Ising model on the Lieb lattice, with J₁, J₂, J₃, W and h

The infinite Lieb lattice consists of the integer points (x, y) with no odd coordinate (type A) or one (type B), with metric R² = x² + y². Each site has a spin σ = ±1, and H = Σ J σᵢσⱼ + Σ W σᵢσⱼσₖ − Σ h σᵢ, counting each pair once, with couplings labelled by symmetry class. W acts on every image of the right triangle (0,0), (1,0), (0,1) (4/3 per site).

class | R² | example | pairs per site
1 | 1 | (0,0) to (1,0), A–B | 4/3
2 | 2 | (1,0) to (0,1), B–B | 4/3
3 | 4 | (0,0) to (2,0), A–A | 2/3

Bound the ground-state energy per site, E₀, for (J₁, J₂, J₃, W, h) = (3, 2, 2, 1, 8), (3, −2, 1, −1, 7) and (−5, −2, −1, 1, 2).

With spatial averages M = ⟨σ⟩, C = ⟨σᵢσⱼ⟩ and T = ⟨σᵢσⱼσₖ⟩, the energy per site is E = (4/3)J₁C₁ + (4/3)J₂C₂ + (2/3)J₃C₃ + (4/3)WT − (1/3)hM_A − (2/3)hM_B. An inequality that holds in every state of a small cluster can be averaged over all the cluster's symmetry images. That makes it a linear constraint on these moments in any configuration, periodic or not. Below, a, b, c, … are the values on a cluster's sites, in order, and brackets give the classes of their pairs. Each step adds a constraint that the last optimum violates, and minimizes E again. The steps were picked from a wider search, with the final certificate known.

For (3, 2, 2, 1, 8), E = −(8/3)M_A − (16/3)M_B + 4C₁ + (8/3)C₂ + (4/3)C₃ + (4/3)T. Term by term, E ≥ −52/3 at the moments (M_A, M_B, C₁, C₂, C₃, T) = (1, 1, −1, −1, −1, −1).
On the pair a (0,0), b (1,0) [types AB; in class 1], L₁ = ⟨(1−a)(1−b)⟩ = 1 − M_A − M_B + C₁ ≥ 0. It was −2 at the last optimum; now linear programming gives E ≥ −12 at (−1, 1, −1, −1, −1, −1).
On (1,0), (0,1) [types BB; in class 2], L₂ = ⟨(1−a)(1−b)⟩ = 1 − 2M_B + C₂ ≥ 0. It was −2; now E ≥ −28/3 at (0, 0, −1, −1, −1, −1).
On the straight row a (0,0), b (1,0), c (2,0) [types ABA; ab, bc in class 1; ac in 3], ⟨(a+b+c)²⟩ = 3 + 4C₁ + 2C₃ ≥ 1, as the sum is odd, so L₃ = 1 + 2C₁ + C₃ ≥ 0. It was −2; now E ≥ −8 at (1, 0, 0, −1, −1, −1).
On (0,0), (2,0) [types AA; in class 3], L₄ = ⟨(1−a)(1−b)⟩ = 1 − 2M_A + C₃ ≥ 0. It was −2; now E ≥ −22/3 at (1/2, 0, −1/2, −1, 0, −1).
On (0,0), (1,0), (0,1) [types ABB; ab, ac in 1; bc in 2], (a+b+c)² ≥ 1 gives L₅ = 1 + 2C₁ + C₂ ≥ 0. It was −1; now E ≥ −20/3 at (1/3, 1/3, −1/3, −1/3, −1/3, −1).
On a (0,0), b (1,0), c (2,0), d (0,1), e (2,1), f (0,2) [types ABABBA], add these lines, whose means follow the arrows:
  −2f − 3(a + c) → −8M_A
  −e − 2b − 3d → −6M_B
  2df + ab + ad + bc + ce → 6C₁
  bd + be → 2C₂
  2(ac + af) → 4C₃
  2cd − 2ef → 0, in a further class 4, with R² = 5
  abd + bce → 2T
Over 2⁶ states the least sum is −8, so L₆ = 4 − 4M_A − 3M_B + 3C₁ + C₂ + 2C₃ + T ≥ 0. It was −4/3; now E ≥ −6 at (0, 1/2, −1/2, 0, 0, −1).
The certificate is E + 6 = (2/3)L₁ + (19/12)L₂ + (1/3)L₃ + (7/12)L₅ + (1/2)L₆ + (5/6)(1 + T), in which no term is negative. From above, a search of periodic cells suggests σ = −1 only where 2x + y ≡ 0 mod 4 (6-site cell). Per cell 6 of 8, 4 of 8 and 2 of 4 pairs are antiparallel, which matches the optimum, so E₀ = −6.
Relative to the ordering energy (a uniformly random configuration’s energy minus this one’s), 6, the gap went 189%, 100%, 56%, 33%, 22%, 11%, 0, and dropping one constraint reopens it to 11% (L₁), 44% (L₂), 11% (L₃), 16% (L₅) or 11% (L₆). For general couplings the multipliers are (2J₁ − 4J₂ − 2J₃ + h)/3 on L₁, (2J₂ + J₃ + 2h − J₁)/12 on L₂, (J₁ − 2J₂ + J₃)/3 on L₃, (3J₁ + 10J₂ − 3J₃ − 2h)/12 on L₅, (2J₂ + J₃ − J₁)/6 on L₆ and (J₁ − 2J₂ − J₃ + 8W)/6 on (1 + T). Varying h alone, the proof holds for 6 ≤ h ≤ 23/2.

For (3, −2, 1, −1, 7), E = −(7/3)M_A − (14/3)M_B + 4C₁ − (8/3)C₂ + (2/3)C₃ − (4/3)T. With L₁ to L₆, E ≥ −29/3 at (−1, 1, −1, 1, 1, 1).
On (0,0), (1,0), (0,1) [types ABB; bc in class 2; abc in T], ⟨(1+a)(1−b)(1+c) + (1+a)(1+b)(1−c)⟩ = 2 + 2M_A − 2C₂ − 2T, so L₇ = 1 + M_A − C₂ − T ≥ 0. It was −2; now E ≥ −8 at (0, 1, 0, 1, −1, 0).
The certificate is E + 8 = (11/3)L₁ + (1/6)L₃ + (4/3)L₇ + (1 − M_B) + (4/3)(1 − C₂) + (1/2)(1 + C₃). Take σ = −1 only where x + y ≡ 0 mod 4 (6-site √2×√2 cell). Per cell 4 of 8, 0 of 8 and 4 of 4 pairs are antiparallel, which matches the optimum, so E₀ = −8.
Relative to the ordering energy, 8, the gap went 21%, 0, and dropping one constraint reopens it to 49% (L₁), 4.2% (L₃) or 21% (L₇). The simpler choice of σ = −1 on type A and σ = +1 on type B has moments (−1, 1, −1, 1, 1, −1), so the certificate's nonzero term is 1 + C₃ = 2, and it lies (1/2)·2 = 1 above the lower bound.

For (−5, −2, −1, 1, 2), E = −(2/3)M_A − (4/3)M_B − (20/3)C₁ − (8/3)C₂ − (2/3)C₃ + (4/3)T. With L₁ to L₇, E ≥ −40/3 at (1, 1, 1, 1, 1, −1).
On the sites of L₇, ⟨(1−a)(1−b)(1+c) + (1−a)(1+b)(1−c)⟩ = 2 − 2M_A − 2C₂ + 2T, so L₈ = 1 − M_A − C₂ + T ≥ 0. It was −2; now E ≥ −12 at (−1, 1, 1, 1, 1, −1).
On the sites of L₁, L₉ = ⟨(1+a)(1−b)⟩ = 1 + M_A − M_B − C₁ ≥ 0. It was −2; now E ≥ −32/3 at (1, 1, 1, 1, 1, 1).
The certificate is E + 32/3 = (4/3)L₈ + (2/3)L₉ + (2/3)(1 − M_B) + 6(1 − C₁) + (4/3)(1 − C₂) + (2/3)(1 − C₃). Take σ = +1 everywhere. Per cell 0 of 4, 0 of 4 and 0 of 2 pairs are antiparallel, which matches the optimum, so E₀ = −32/3.
Relative to the ordering energy, 32/3, the gap went 25%, 13%, 0, and dropping one constraint reopens it to 25% (L₈) or 13% (L₉). As M_A = 1 + L₉ − (1 − M_B) − (1 − C₁), and M_A ≤ 1 always, any configuration within ε of E₀ has 1 − (3/2)ε ≤ M_A ≤ 1.

The searches whose results were kept took 0.6 s.